A sum of squares for a compass model on a graph of seven sites and eight bonds

Each site has a spin ½ with Pauli matrices X, Y, Z, and a string is a product of these. Enclose the lowest eigenvalue E₀ of
  (a) H = −2Z₁Z₂ − 2Y₂Y₃ + 3X₂X₄ + 2Z₃Z₄ + 2X₄X₅ + 3Y₄Y₆ − 2Z₅Z₆ − 2X₆X₇
  (b) H = −Z₁Z₂ − Y₂Y₃ − X₂X₄ − 4X₃X₄ − 4Y₄Y₅ − Z₄Z₆ − X₅X₆ − X₆X₇

Bounds are rounded outwards (lower ones down, upper ones up). Unless stated otherwise, percentages come from the rounded numbers as printed.

(a) Giving each term its own lowest eigenvalue, E₀ ≥ −18. The aim is to write the energy as a constant plus squares A†A, whose means cannot be negative. In A†A, two strings with real coefficients leave a cross term only if they commute, and a relative factor i reverses that. Take
  A₁ = 3 + 6Y₄Y₆ − 3iY₄Z₅X₆ − iZ₄X₅Y₆ + 3iY₄Z₆X₇
    A₁†A₁ = 64 + 36Y₄Y₆ − 36Z₅Z₆ + 12X₄X₅ − 36X₆X₇ − 6X₄X₅X₆X₇
  A₂ = 3X₄X₅ + 2X₆X₇ − iZ₃Y₄X₅
    A₂†A₂ = 14 + 12X₄X₅X₆X₇ + 6Z₃Z₄
  A₃ = 1 + 2Z₁Z₂ + 6Z₃Z₄ + 4iZ₃Y₄X₅ − 3iZ₃X₄Y₆
    A₃†A₃ = 66 + 4Z₁Z₂ + 12Z₃Z₄ + 24Z₁Z₂Z₃Z₄ + 48X₄X₅ + 36Y₄Y₆
  A₄ = 9 − 4Z₁Z₂ − 4Y₂Y₃ + 6X₂X₄ + 3Z₃Z₄
    A₄² = 158 − 72Z₁Z₂ − 72Y₂Y₃ + 108X₂X₄ + 54Z₃Z₄ − 24Z₁Z₂Z₃Z₄
Let W = 2A₁†A₁ + A₂†A₂ + A₃†A₃ + A₄², and compare it with the energy term by term:
operator | coefficient in W | in 36H
Z₁Z₂ | 4 − 72 = −68 | −72
Y₂Y₃ | −72 | −72
X₂X₄ | 108 | 108
Z₃Z₄ | 6 + 12 + 54 = 72 | 72
X₄X₅ | 2·12 + 48 = 72 | 72
Y₄Y₆ | 2·36 + 36 = 108 | 108
Z₅Z₆ | 2·(−36) = −72 | −72
X₆X₇ | 2·(−36) = −72 | −72
X₄X₅X₆X₇ | 2·(−6) + 12 = 0 | 0
Z₁Z₂Z₃Z₄ | 24 − 24 = 0 | 0
1 | 2·64 + 14 + 66 + 158 = 366 | 0
So 36H = W − 366 − 4Z₁Z₂. As ⟨W⟩ ≥ 0 and no string's mean exceeds 1 in size, E₀ ≥ (−366 − 4)/36 = −185/18 ≥ −10.2778.

For an upper bound, take these blocks side by side (unnormalized, with Z = 1 on ↑):
  2|↑↑↓⟩ + |↑↓↑⟩ + |↑↓↓⟩ − |↓↑↑⟩ + 3|↓↑↓⟩ + |↓↓↑⟩ + 6|↓↓↓⟩ on sites 1, 2 and 3, with ⟨X₂⟩ = 38/53, ⟨Z₃⟩ = −47/53, ⟨Z₁Z₂⟩ = 29/53, ⟨Y₂Y₃⟩ = 22/53
  4|↑↑↑⟩ + 3|↑↑↓⟩ + 2|↑↓↑⟩ + 5|↑↓↓⟩ − 3|↓↑↑⟩ − |↓↑↓⟩ − 3|↓↓↑⟩ − 2|↓↓↓⟩ on sites 4, 5 and 6, with ⟨X₄⟩ = −62/77, ⟨Z₄⟩ = ⟨Z₅Z₆⟩ = 31/77, ⟨X₆⟩ = 62/77, ⟨X₄X₅⟩ = −58/77, ⟨Y₄Y₆⟩ = −32/77
  |↑⟩ + |↓⟩ on site 7, with ⟨X₇⟩ = 1
A term's mean is the product of its parts' means in the blocks. This gives ⟨H⟩ = −2·(29/53) − 2·(22/53) + 3·(38/53)·(−62/77) + 2·(−47/53)·(31/77) + 2·(−58/77) + 3·(−32/77) − 2·(31/77) − 2·(62/77) ≤ −9.5393.

Hence −10.2778 ≤ E₀ ≤ −9.5393, a gap of 7.7% of the trial energy's depth below the spectrum's mean (at 0). Numerically (uncertified) E₀ ≈ −9.7903, so the lower bound has 66% of the slack. Of the unrounded lower bound's slack in the ground state, in shares rounded to add up, the squares in turn hold 21%, 10%, 25%, 35%, and the leftover terms 9%.

(b) Term by term, E₀ ≥ −14. Take
  A₁ = 3 − 2Z₁Z₂ − Y₂Y₃ − 2X₂X₄
    A₁² = 18 − 12Z₁Z₂ − 6Y₂Y₃ − 12X₂X₄
  A₂ = 12 − 8X₃X₄ − 8Y₄Y₅ − 2Z₄Z₆ + iY₂Z₃X₄ − iY₄Z₅X₆
    A₂†A₂ = 278 − 192X₃X₄ − 192Y₄Y₅ − 48Z₄Z₆ − 16Y₂Y₃ − 16X₃Z₄Z₅X₆ − 16Y₂Z₃Z₄Y₅ − 16X₅X₆ + 4Y₂Z₃Y₄Z₆
  A₃ = 2X₃X₄ − 4Y₄Y₅ − Z₄Z₆ − 2iY₂Z₃X₄ − 4iY₄Z₅X₆
    A₃†A₃ = 41 − 8Y₂Y₃ + 16X₃Z₄Z₅X₆ + 16Y₂Z₃Z₄Y₅ − 32X₅X₆ − 4Y₂Z₃Y₄Z₆
Let W = 4A₁² + A₂†A₂ + A₃†A₃:
operator | in W | in 48H
Z₁Z₂ | 4·(−12) = −48 | −48
Y₂Y₃ | 4·(−6) − 16 − 8 = −48 | −48
X₂X₄ | 4·(−12) = −48 | −48
X₃X₄ | −192 | −192
Y₄Y₅ | −192 | −192
Z₄Z₆ | −48 | −48
X₅X₆ | −16 − 32 = −48 | −48
X₆X₇ | 0 | −48
X₃Z₄Z₅X₆ | −16 + 16 = 0 | 0
Y₂Z₃Z₄Y₅ | −16 + 16 = 0 | 0
Y₂Z₃Y₄Z₆ | 4 − 4 = 0 | 0
1 | 4·18 + 278 + 41 = 391 | 0
So 48H = W − 391 − 48X₆X₇. Thus E₀ ≥ (−391 − 48)/48 = −439/48 ≥ −9.1459.

For an upper bound, take these blocks side by side:
  |↑⟩ on site 1, with ⟨Z₁⟩ = 1
  4|↑↑⟩ − 4|↑↓⟩ − 2|↓↑⟩ + |↓↓⟩ on sites 2 and 3, with ⟨X₂⟩ = −24/37, ⟨Z₂⟩ = 27/37, ⟨X₃⟩ = −36/37, ⟨Y₂Y₃⟩ = 8/37
  |↑↑⟩ − 2|↑↓⟩ − 2|↓↑⟩ + |↓↓⟩ on sites 4 and 5, with ⟨X₄⟩ = ⟨X₅⟩ = −4/5, ⟨Z₄⟩ = 0, ⟨Y₄Y₅⟩ = 3/5
  |↑↑⟩ − |↑↓⟩ − |↓↑⟩ + |↓↓⟩ on sites 6 and 7, with ⟨X₆⟩ = −1, ⟨Z₆⟩ = 0, ⟨X₆X₇⟩ = 1
This gives ⟨H⟩ = −27/37 − 8/37 − (−24/37)·(−4/5) − 4·(−36/37)·(−4/5) − 4·(3/5) − (−4/5)·(−1) − 1 = −1624/185 ≤ −8.7783.

Hence −9.1459 ≤ E₀ ≤ −8.7783, a gap of 4.2% of the trial energy's depth below the spectrum's mean (at 0). Numerically E₀ ≈ −8.9553, so the lower bound has 52% of the slack. The squares hold 44%, 22%, 29%, and the leftover terms 5%.